Certifying the spin gap of the cation of 2,2′-bithiophene in the Hubbard model

The neutral parent is C₈H₆S₂, with the SMILES c1csc(-c2cccs2)c1. Its 10 heavy atoms, numbered in that order, have one π orbital each, and the 11 bonds are 1–2–…–9, 1–10, 4–10 and 5–9. The Hamiltonian is H = −t Σ hᵢⱼ + Σ εᵢnᵢ + U Σ nᵢ↑nᵢ↓, where hᵢⱼ = Σσ (c†ᵢσ cⱼσ + h.c.) hops along a bond. Here t = 1 and U = 3, so energies are in units of t. The site energy εᵢ is −2.5 on sulfurs 3 and 9, and 0 elsewhere.

For 11 π electrons in this finite lattice model, E(S) is the lowest energy with total spin S. Which spin lies lowest, and by how much?

Bounds are rounded outwards (lower ones down, upper ones up). Gaps and percentages come from the rounded numbers.

The Hückel levels are −3.356, −3.144, −1.431, −1.304, −1, −0.329, 0.741, 1.334, 1.546 and 1.943, so 11 free electrons leave an open shell, with one in the orbital at −0.329. Atom by atom, the frontier orbital is (0.20, 0.45, −0.06, −0.33, 0.33, 0.38, −0.20, −0.45, 0.06, −0.38) at −0.329. The table has the first four of the five possible spins.

S | multiplets | free electrons | E(S) ≤ (Lanczos vector)
1/2 | 27,720 | −20.80 | −12.253
3/2 | 19,800 | −19.06 | −11.037
5/2 | 4,950 | −16.42 | −9.564
7/2 | 440 | −13.44 | −8.092

The trial states suggest Δ = E(3/2) − E(1/2) ≈ 1.216, but a positive lower bound on Δ needs a lower bound on E(3/2) above −12.253. We minimize ⟨H⟩ over moments for which ⟨A†B⟩ is a positive semidefinite matrix, and verify the dual solution in interval arithmetic. The sector enters as ⟨A†Z⟩ = 0 for Z = Σnᵢ − 11 and the total Sᶻ − S and S⁺, which annihilate a multiplet's top state. Moments are averaged over the symmetry (1↔7, 2↔8, 3↔9, 4↔5, 6↔10). Rung 0 draws A and B from 1, cᵢσ, nᵢ, nᵢ↑nᵢ↓, cᵢ↑cᵢ↓ and the spins Sᵢ, and each later rung adds a family, all together with adjoints, spin-rotated images and i ↔ j.

rung | added | moments | seconds | E(1/2) ≥ | E(3/2) ≥ | Δ ≥ | Δ ≤
0 | – | 325 and 325 | 0.6 | −17.216 | −15.272 | −3.019 | 6.179
1 | nᵢ↓cᵢ↑ on the 10 atoms | 465 and 465 | 1.0 | −13.006 | −11.988 | 0.265 | 1.969
2 | Sᶻᵢcⱼ↑ + S⁻ᵢcⱼ↓ on the 11 bonds | 1054 and 1054 | 5.3 | −12.590 | −11.436 | 0.817 | 1.553
3 | Sᶻᵢcₖ↑ + S⁻ᵢcₖ↓ on the 14 pairs i, k two bonds apart | 2386 and 2386 | 33 | −12.449 | −11.364 | 0.889 | 1.412
4 | c†ᵢσ cⱼσ′ and cᵢσ cⱼσ′ on the 11 bonds | 3136 and 3136 | 64 | −12.443 | −11.345 | 0.908 | 1.406
5 | c†ⱼ↓cᵢ↑cᵢ↓ on the 11 bonds | 4394 and 4394 | 125 | −12.402 | −11.270 | 0.983 | 1.365

Rung 1 is the first to prove Δ > 0, and the last bracket is 31% as wide as the expected gap. For the other spins, rung 1 without the condition on S⁺ gives E(S) ≥ −10.403 for all S ≥ 5/2. So the ground state is a doublet, and these bounds put every other spin at least 0.983 higher. The differences of each rung's two lower bounds, 1.018, 1.154, 1.085, 1.098 and 1.132 from rung 1 on, are only estimates. At rung 2, a rotation-invariant mixture with only ⟨S²⟩ ≥ 15/4 has 534 moments and gives E(3/2) ≥ −12.661, a loss of 1.225. Keeping Sᶻ = 3/2 but dropping the condition on S⁺ gives −11.437, a loss of 0.001.

Some uncertified moments at rung 5, beside the symmetry-averaged trial states', are:

moment | S = 1/2, optimum | S = 1/2, trial | S = 3/2, optimum | S = 3/2, trial
⟨Sᶻ₁⟩ | −0.009 | −0.024 | 0.066 | −0.027
⟨Sᶻ₂⟩ | 0.133 | 0.148 | 0.244 | 0.315
⟨Sᶻ₃⟩ | −0.007 | −0.021 | 0.084 | 0.067
⟨Sᶻ₄⟩ | 0.050 | 0.053 | 0.175 | 0.225
⟨Sᶻ₆⟩ | 0.083 | 0.094 | 0.180 | 0.170
⟨h₁₂⟩ | 1.123 | 1.141 | 0.923 | 0.918
⟨h₁,₁₀⟩ | 1.220 | 1.243 | 1.084 | 1.289
⟨h₂₃⟩ | 0.952 | 0.956 | 0.719 | 0.555
⟨h₃₄⟩ | 0.899 | 0.900 | 0.848 | 0.942
⟨h₄₅⟩ | 0.986 | 0.994 | 0.888 | 0.799
⟨h₄,₁₀⟩ | 0.956 | 0.954 | 0.708 | 0.562
electrons per orbital at −1.431 | 1.865 | 1.882 | 1.531 | 1.575
electrons per orbital at −1.304 | 1.866 | 1.887 | 1.746 | 1.826
electrons per orbital at −1.000 | 1.850 | 1.879 | 1.498 | 1.338
electrons per orbital at −0.329 | 1.026 | 1.000 | 1.016 | 1.007
electrons per orbital at 0.741 | 0.163 | 0.139 | 0.783 | 0.923